A donor in an oblate valley and a magnetic field

The masses along x, y and z are 1, 1 and 0.5. In effective atomic units H = ½(p_x + A_x)² + ½(p_y + A_y)² + p_z² − 1/r, with A = 0.25(−y, x, 0) for a field B = 0.5. Enclose E, the lowest level with L_z = m = −2 and odd parity under z → −z, in the 3D continuum.

Bounds are rounded outwards (lower ones down, upper ones up), and each ε up to which W ≥ 0 is proved is rounded down. Gaps and percentages come from the printed numbers.

Without the attraction the spectrum starts at E₀ = 0.25, the lowest Landau level.

Lowering every inverse mass to 1 and dropping the harmonic term leaves a Coulomb level with n = 4, so E ≥ −1/(2·1·4²) − 0.5 ≥ −0.5313. The kinetic energy contains ½(p_x² + p_y² + p_z²) and ½p_z². Each can take part of the charge, as a Coulomb problem in 3 and 1 dimensions with n ≥ 4 and 1. Shares in the ratio 16 : 1 give E ≥ −1/34 − 0.5 ≥ −0.5295. From above, the trial function r³ e^(−λr) with nℓ = 4f has ⟨H⟩ = (2/3)λ² − 0.25λ − 0.5 + 0.46875/λ², and λ = 0.97 gives E ≤ 0.3830.

To prove E ≥ ε, show that H − ε has no negative eigenvalue. For a share t of the kinetic energy, write H − ε = [t(p² + λ²)/2 − 1/r] + W. The bracket is diagonal in the Sturmians, which are Coulomb functions with the common exponent λ and ⟨1/r⟩ = 1. Its entries are tλn − 1, with n = radial nodes + ℓ + 1, so only the first few are negative. W is a sum of squares ‖Xψ‖². Projecting each Xψ on a few Sturmians can only lower it, and leaves a finite matrix (Bazley–Fox).

Take t = 1, λ = 0.13 and ε = −0.5085, so that W = 0.03125(x² + y²) + 0.5p_z² + 0.00005. Drop the last term, which is positive. Let c₁ to c₈ be ψ's coefficients on (nℓ) = 4f, 5f, 6f, 6h, 7f, 7h, 8f, 8h. The bracket is nonnegative on all others, and on these it gives
  −0.48c₁² − 0.35c₂² − 0.22c₃² − 0.22c₄² − 0.09c₅² − 0.09c₆² + 0.04c₇² + 0.04c₈².
Projected on n ≤ 6, the term in x² + y² adds
  853.4(c₁ − (3√2/4)c₂ + (1/2)c₃ − (√5/5)c₄ − (√30/60)c₅ + (√15/30)c₆)²
  + 1173(c₂ − √2 c₃ + (4√10/55)c₄ + (√15/5)c₅ − (√30/11)c₆ − 0.1557c₇ + 0.1693c₈)²
  + 609.6(c₃ − 1.351c₅ + (2√330/75)c₇)²
  + 698.3(c₄ − (41√3/90)c₆ + (√78/45)c₈)²
  + 187.8(c₅ − (2√11/11)c₇)²
  + 480.8(c₆ − (√26/13)c₈)².
The term in p_z² adds
  0.08577(c₁ + 0.3201c₂ − (12/127)c₃ − (42√5/127)c₄ − (√30/127)c₅ − (7√15/127)c₆)²
  + 0.08829(c₂ + (11√2/69)c₃ + 0.01833c₄ − (4√15/115)c₅ − 0.6668c₆)²
  + 0.05181(c₃ + (2√5/55)c₄ + (√30/10)c₅ + (4√15/55)c₆)²
  + 0.03545(c₄ + (√3/6)c₆)²
  + 0.03250(c₅)²
  + 0.03250(c₆)².
The sum has the diagonal 853, 2133, 3169, 931, 2011, 1221, 240, 135. Eliminating c₈ down to c₁ gives the pivots 135, 233, 57.2, 191, 3.04, 99.3, 46.1, 3.09. With no negative pivots, E ≥ −0.5085.

Now every square is projected on n ≤ N + 1 and ℓ ≤ max ℓ + 1. The upper bound is Rayleigh–Ritz's on n ≤ N, with its own λ, and both are checked in interval arithmetic.
N | max ℓ | functions | λ | t | lower | upper | gap/binding | seconds, given λ
4 | 3 | 1 | 1.2 | 0.12 | 0.073 | 0.39 | 2.9 | 0.06
5 | 4 | 2 | 1.2 | 0.105 | 0.095 | 0.35 | 2.3 | 0.06
6 | 5 | 4 | 1.2 | 0.092 | 0.114 | 0.230 | 1.1 | 0.05
8 | 7 | 9 | 1 | 0.096 | 0.128 | 0.181 | 0.49 | 0.07
10 | 9 | 16 | 1 | 0.092 | 0.1347 | 0.160 | 0.23 | 0.06
13 | 12 | 30 | 1.2 | 0.076 | 0.1380 | 0.1501 | 0.11 | 0.06
17 | 16 | 56 | 1.2 | 0.074 | 0.14019 | 0.1434 | 0.029 | 0.06
23 | 20 | 108 | 1.5 | 0.058 | 0.14068 | 0.14154 | 0.0079 | 0.08
31 | 24 | 198 | 2 | 0.039 | 0.140792 | 0.14102 | 0.0021 | 0.1
43 | 30 | 378 | 2.5 | 0.028 | 0.1408177 | 0.140850 | 3.0e-4 | 0.4
58 | 38 | 684 | 2.5 | 0.028 | 0.1408205 | 0.1408229 | 2.2e-5 | 1
The binding energy obeys 0.1091771 ≤ E₀ − E ≤ 0.1091795, and relative gaps use its lower end. The earlier lower bounds fall short of the best upper one by 616% (heaviest mass), 614% (split charge) and 595% (the worked projection).

At N = 31 and ε = 0.140792, W = 0.4805|p_x − ip_y − 0.25i(x − iy)|² + 0.00121875(x² + y²) + 0.9805p_z² + 0.001958. Without the term in |p_x − ip_y − 0.25i(x − iy)|², the bound is 0.125; without x² + y², the bound is 0.126; without p_z², the bound is −0.04.

Keeping only the lowest angular momenta, at N = 31 and the same λ, with t searched afresh:
max ℓ | its weight in ψ at N = 58 (uncertified) | lower | upper
3 | 0.4221 | 0.076 | 0.34
5 | 0.2916 | 0.112 | 0.218
7 | 0.1528 | 0.1328 | 0.177
9 | 0.0728 | 0.1365 | 0.159
11 | 0.0334 | 0.1386 | 0.1500

At N = 31 and λ = 2, a small t leaves more Sturmians with tλn < 1, and a large t makes W ≥ 0 fail sooner:
t | 1/(tλ) | W ≥ 0 is proved up to ε = | lower
0.004 | 125 | 0.2390 | none found
0.01 | 50.0 | 0.2225 | none found
0.02 | 25.0 | 0.1950 | 0.140795
0.039 | 12.8 | 0.1427 | 0.140792
0.077 | 6.49 | 0.0382 | 0.038

The best Ritz function's moments (uncertified), with the first trial's in brackets, are ⟨1/r⟩ ≈ 0.162 (0.242), ⟨x² + y²⟩ ≈ 11.6 (15.9), ⟨z²⟩ ≈ 47.1 (7.97), ⟨p_x² + p_y²⟩ ≈ 0.780 (0.627) and ⟨p_z²⟩ ≈ 0.0524 (0.314).

Other levels, bounded the same way:
sector | level | lower | upper | level − E ≥ | ≤
m = 0, even in z | 1 | −0.32479 | −0.32473 | −0.46562 | −0.46555
m = 0, odd in z | 1 | 0.09965 | 0.09966 | −0.04118 | −0.04116
m = −1, even in z | 1 | −0.06126 | −0.06125 | −0.20209 | −0.20207

Varying B:
B | E₀ | binding at least | at most
0.15 | 0.075 | 0.07833 | 0.07834
0.35 | 0.175 | 0.09941 | 0.09943
0.5 | 0.25 | 0.10917 | 0.10918
0.7 | 0.35 | 0.11864 | 0.11877